The lowest band of a two-dimensional electron in a reversing magnetic field

H = −∂²/∂x² + (−i∂/∂y − A(x))² + V(x) acts in the continuum plane. The field B = A′ is 1 for x < 0, −1 for 0 < x < 1.5 and 1 for x > 1.5, and A(0) = 0. V is 0.5 for 0 < x < 1.5, and otherwise 0. Enclose E, the bottom of the spectrum.

Bounds are rounded outwards (lower ones down, upper ones up), and the least values of G and the parabolas' minima are rounded down. Gaps come from the printed numbers.

Here A = x, −x and x − 3 in turn. For ψ = e^(iky)f(x), the potential for f is (A − k)² + V, with lowest level E(k). The commutator of the two velocities gives H ≥ B + V ≥ −0.5. Keeping some kinetic energy, H ≥ −0.75∂²/∂x² + ½B + V, a potential with steps 0.5, 0 and 0.5 whose spectrum starts above 0.372.

From above, take f = 12 + x − x² on −3 < x < 4, and 0 elsewhere.
x | ∫f² | ∫f′² | ∫Af² | ∫A²f²
−3 to 0 | 2061/10 | 57 | −3699/20 | 8667/35
0 to 1.5 | 17289/80 | 3/2 | −101601/640 | 699273/4480
1.5 to 4 | 6625/48 | 335/6 | −41375/384 | 325375/2688
The best k is ⟨A⟩ ≈ −0.805823, with energy 0.2041 + 0.9367 − 0.6494 + 0.1929 (the last from V), so E ≤ 0.685.

At k = −0.8, for any continuous F, expanding ∫(f′ + Ff)² ≥ 0 bounds E(k) by the least of G = F′ − F² + (A + 0.8)² + V.
x | F | G | least
below −1.5 | 0.45 + 0.9x | 1.3375 + 0.79x + 0.19x² | 0.516
−1.5 to −1 | 0.3 + 0.8x | 1.35 + 1.12x + 0.36x² | 0.480
−1 to −0.5 | 0.18 + 0.68x | 1.2876 + 1.3552x + 0.5376x² | 0.470
−0.5 to 0 | 0.04 + 0.4x | 1.0384 + 1.568x + 0.84x² | 0.464
0 to 0.5 | 0.04 − 0.12x | 1.0184 − 1.5904x + 0.9856x² | 0.469
0.5 to 1 | −0.02 | 1.1396 − 1.6x + x² | 0.499
1 to 1.5 | 0.02 − 0.04x | 1.0996 − 1.5984x + 0.9984x² | 0.499
1.5 to 2 | −0.76 + 0.48x | 4.7424 − 3.6704x + 0.7696x² | 0.480
2 to 2.5 | −1.16 + 0.68x | 4.1744 − 2.8224x + 0.5376x² | 0.478
2.5 to 3 | −1.16 + 0.68x | 4.1744 − 2.8224x + 0.5376x² | 0.470
above 3 | −1.82 + 0.9x | 2.4276 − 1.124x + 0.19x² | 0.765
So E(−0.8) ≥ 0.464, against an uncertified estimate of 0.627.

Outside −4 ≤ k ≤ 2.5, |A − k| ≥ 2.5 for 0 ≤ x ≤ 1.5. Any zero of A − k then has 2.5 magnetic lengths of uniform field on each side. Cut out with Neumann ends, that oscillator starts above 0.98|B|, and the potential is higher everywhere else, so E(k) ≥ 0.98. In between, E(k) − k² is a minimum of functions linear in k, so it's concave and lies above its chords. Fine step potentials bound E(k) at each node:
k | E(k) ≥ | parabola below E back to the last node (rounded) | its minimum
−4 | 0.999 | – | –
−3.2 | 0.999 | k² + 7.2000k + 13.7990 | 0.839 at −3.60
−2.4 | 0.999 | k² + 5.6000k + 8.6790 | 0.839 at −2.80
−1.6 | 0.945 | k² + 3.9325k + 4.6770 | 0.810 at −1.97
−1 | 0.666 | k² + 2.1350k + 1.8010 | 0.661 at −1.07
−0.78 | 0.625 | k² + 1.5936k + 1.2596 | 0.624 at −0.80
−0.7 | 0.626 | k² + 1.4925k + 1.1808 | 0.623 at −0.746
−0.6 | 0.640 | k² + 1.4400k + 1.1440 | 0.626 at −0.7
−0.2 | 0.807 | k² + 1.2175k + 1.0105 | 0.640 at −0.6
0.7 | 0.997 | k² − 0.2889k + 0.7092 | 0.688 at 0.14
1.6 | 0.999 | k² − 2.2978k + 2.1154 | 0.795 at 1.15
2.5 | 0.999 | k² − 4.1000k + 4.9990 | 0.796 at 2.05
The weakest stretch, −0.78 to −0.7, gives E ≥ 0.623.

Finite elements at k = −0.75 give E ≤ 0.625288. Adding nodes where the bound is weakest, with each E(k) bounded to five places:
nodes | weakest k | lower | gap/max abs(B) | seconds
2 | −0.75 | −10 | 11 | 0.8
4 | −2.44 | −1.5 | 2.1 | 1
7 | −1.58 | 0.32 | 0.31 | 2
11 | −0.63 | 0.6220 | 0.0033 | 3
14 | −0.76 | 0.625205 | 8.3e-5 | 4
With 14 nodes, the parabolas stay above the unrounded upper bound outside [−0.78, −0.74], so any minimizing k lies there.

At k = −0.75, ⟨x⟩ ≈ 0.75, ⟨(A − k)²⟩ ≈ 0.256 and E″ ≈ 1.3, and the regions hold 0.3214, 0.3572 and 0.3214 of the state (uncertified). The band dips at least 0.374 below the bulk Landau level 1.